Bottom of the lowest band, from local energies, in a hexagonal lattice with space group P6₃/m

A particle in the infinite continuum has H = −∇² + V, where

V = −0.5 C₁ + 0.4 C₂
C₁ = [sin x − sin y − sin(x − y)] sin z
C₂ = [sin(2x − y) − sin(x − 2y) − sin(x + y)] sin z

The coordinates are the phases bᵢ·r of the cell's reciprocal basis, so ∇² = ∂x² + ∂x∂y + ∂y² + 0.25∂z², with energies in units of ħ²b₁²/2m. Reciprocal vectors G = (h, j, l) have integer entries, and |G|² = h² + hj + j² + 0.25l². Bound the least energy E₀, which is measured from V's mean.

Bounds are rounded outwards (lower ones down, upper ones up). Percentages come from the printed numbers.

Term by term V ≥ −(0.5×3 + 0.4×3) = −2.7, and subdividing the cell proves V ≥ v = −1.3. To improve on E₀ ≥ −1.3, write H = (∇ + ∇S)†·(∇ + ∇S) + ε, with S real and periodic. Here ε = V + ∇²S − |∇S|² is the local energy of exp(−S). The first term is nonnegative and annihilates exp(−S), so min ε ≤ E₀ ≤ max ε (Barta).

Build S from C₁ and C₂. Each symmetrized wave C below has −∇²C = tC, so its coefficient in ∇Cᵢ·∇Cⱼ is that in CᵢCⱼ times (tᵢ + tⱼ − t)/2.

wave | t | size at most
C₁ | 1.25 | 3
C₂ | 3.25 | 3
C₃ = cos x + cos y + cos(x − y) | 1 | 3
C₄ = cos 2z | 1 | 1
C₅ = [cos x + cos y + cos(x − y)] cos 2z | 2 | 3
C₆ = cos(2x − y) + cos(x − 2y) + cos(x + y) | 3 | 3
C₇ = cos 2x + cos 2y + cos(2x − 2y) | 4 | 3
C₈ = [cos(2x − y) + cos(x − 2y) + cos(x + y)] cos 2z | 4 | 3
C₉ = [cos 2x + cos 2y + cos(2x − 2y)] cos 2z | 5 | 3
C₁₀ = cos(3x − y) + cos(2x − 3y) + cos(x + 2y) | 7 | 3
C₁₁ = cos(3x − 2y) + cos(2x + y) + cos(x − 3y) | 7 | 3
C₁₂ = [cos(3x − y) + cos(2x − 3y) + cos(x + 2y)] cos 2z | 8 | 3
C₁₃ = [cos(3x − 2y) + cos(2x + y) + cos(x − 3y)] cos 2z | 8 | 3
C₁₄ = cos 3x + cos 3y + cos(3x − 3y) | 9 | 3
C₁₅ = [cos 3x + cos 3y + cos(3x − 3y)] cos 2z | 10 | 3
C₁₆ = cos(4x − 2y) + cos(2x − 4y) + cos(2x + 2y) | 12 | 3
C₁₇ = [cos(4x − 2y) + cos(2x − 4y) + cos(2x + 2y)] cos 2z | 13 | 3

C₁² = 3/4 − (1/2) C₃ − (3/4) C₄ + (1/2) C₅ + (1/2) C₆ − (1/4) C₇ − (1/2) C₈ + (1/4) C₉, so |∇C₁|² = 15/16 − (3/8) C₃ − (9/16) C₄ + (1/8) C₅ − (1/8) C₆ + (3/16) C₇ + (3/8) C₈ − (5/16) C₉
C₁C₂ = −(1/4) C₁₀ + (1/4) C₁₁ + (1/4) C₁₂ − (1/4) C₁₃, so ∇C₁·∇C₂ = (5/16) C₁₀ − (5/16) C₁₁ − (7/16) C₁₂ + (7/16) C₁₃
C₂² = 3/4 − (3/4) C₄ − (1/2) C₆ + (1/2) C₈ + (1/2) C₁₄ − (1/2) C₁₅ − (1/4) C₁₆ + (1/4) C₁₇, so |∇C₂|² = 39/16 − (33/16) C₄ − (7/8) C₆ + (5/8) C₈ − (5/8) C₁₄ + (7/8) C₁₅ + (11/16) C₁₆ − (13/16) C₁₇

For S = s₁C₁ + s₂C₂, ε has mean −0.9375 s₁² − 2.4375 s₂², and its terms include C₁ times −0.5 − 1.25 s₁ and C₂ times 0.4 − 3.25 s₂.

The coefficients −0.4 and 8/65 would make ∇²S cancel V. Tuned for a term-by-term estimate, S = −0.22 C₁ + 0.12 C₂ gives
ε = −0.080475 − 0.225 C₁ + 0.01 C₂ + 0.01815 C₃ + 0.056925 C₄ − 0.00605 C₅ + 0.01865 C₆ − 0.009075 C₇ − 0.02715 C₈ + 0.015125 C₉ + 0.0165 C₁₀ − 0.0165 C₁₁ − 0.0231 C₁₂ + 0.0231 C₁₃ + 0.009 C₁₄ − 0.0126 C₁₅ − 0.0099 C₁₆ + 0.0117 C₁₇.
The waves add up to at most 1.4118 in size, so E₀ ≥ −1.493, which is no better than v.

Tuned for the true minimum, S = −0.26 C₁ + 0.092 C₂ gives
ε = −0.084006 − 0.175 C₁ + 0.101 C₂ + 0.02535 C₃ + 0.055482 C₄ − 0.00845 C₅ + 0.015856 C₆ − 0.012675 C₇ − 0.03064 C₈ + 0.021125 C₉ + 0.01495 C₁₀ − 0.01495 C₁₁ − 0.02093 C₁₂ + 0.02093 C₁₃ + 0.00529 C₁₄ − 0.007406 C₁₅ − 0.005819 C₁₆ + 0.006877 C₁₇.
At (π, π/2, 3π/2), ε ≈ −0.443, and subdivision proves −0.487 ≤ ε ≤ 0.46 everywhere.

Since min ε is concave in S, it can be maximized numerically, and then proved by subdivision. The listed waves join S in order of their terms' sizes in the last ε above. The shortfall is measured from the upper end of −0.2004 ≤ E₀ ≤ −0.2003, which Ritz's method and a Schur complement give in 539 fully symmetric functions (the ground state is positive, so it has that symmetry).

waves in S | rounded coefficients of C₁, C₂ | E₀ ≥ | relative shortfall | time
C₁ and C₂ | −0.26, 0.091 | −0.487 | 143% | 0.1 s
+ C₃, C₈ | −0.30, 0.093 | −0.409 | 104% | 0.4 s
+ C₉, C₁₂, C₁₃ | −0.33, 0.10 | −0.375 | 87% | 0.7 s
+ C₄, C₆, C₇, C₁₀, C₁₁ | −0.34, 0.11 | −0.282 | 41% | 0.8 s
+ C₅, C₁₄, C₁₅, C₁₆, C₁₇ | −0.35, 0.11 | −0.261 | 30% | 0.9 s
+ 17 more from the previous row's ε | −0.38, 0.12 | −0.220 | 9.8% | 1.6 s

Second-order perturbation theory gives −0.5²×(3/4)/1.25 − 0.4²×(3/4)/3.25 ≈ −0.1869, which is provably too high, by about 6.7% of |E₀|.

Scale V by λ, and compare the first row's bound and relative shortfall with those of the Schur complement on the 8 functions of least t, which lowers λV among the rest to a floor proved afresh for each λ. Barta's bounds use the unrounded coefficients.

λ | E₀ at most | floor of λV | rounded coefficients in S | Barta | Schur
0.25 | −0.0117554 | −0.325 | −0.092, 0.029 | −0.0473 (302%) | −0.0117566 (0.010%)
1 | −0.2003 | −1.3 | −0.26, 0.091 | −0.487 (143%) | −0.2020 (0.85%)
4 | −2.52 | −5.2 | −0.61, 0.25 | −3.22 (28%) | −3.09 (23%)
16 | −15.1 | −20.8 | −1.3, 0.63 | −16.6 (9.9%) | −21.7 (44%)

Barta's bound is the higher only at λ = 16.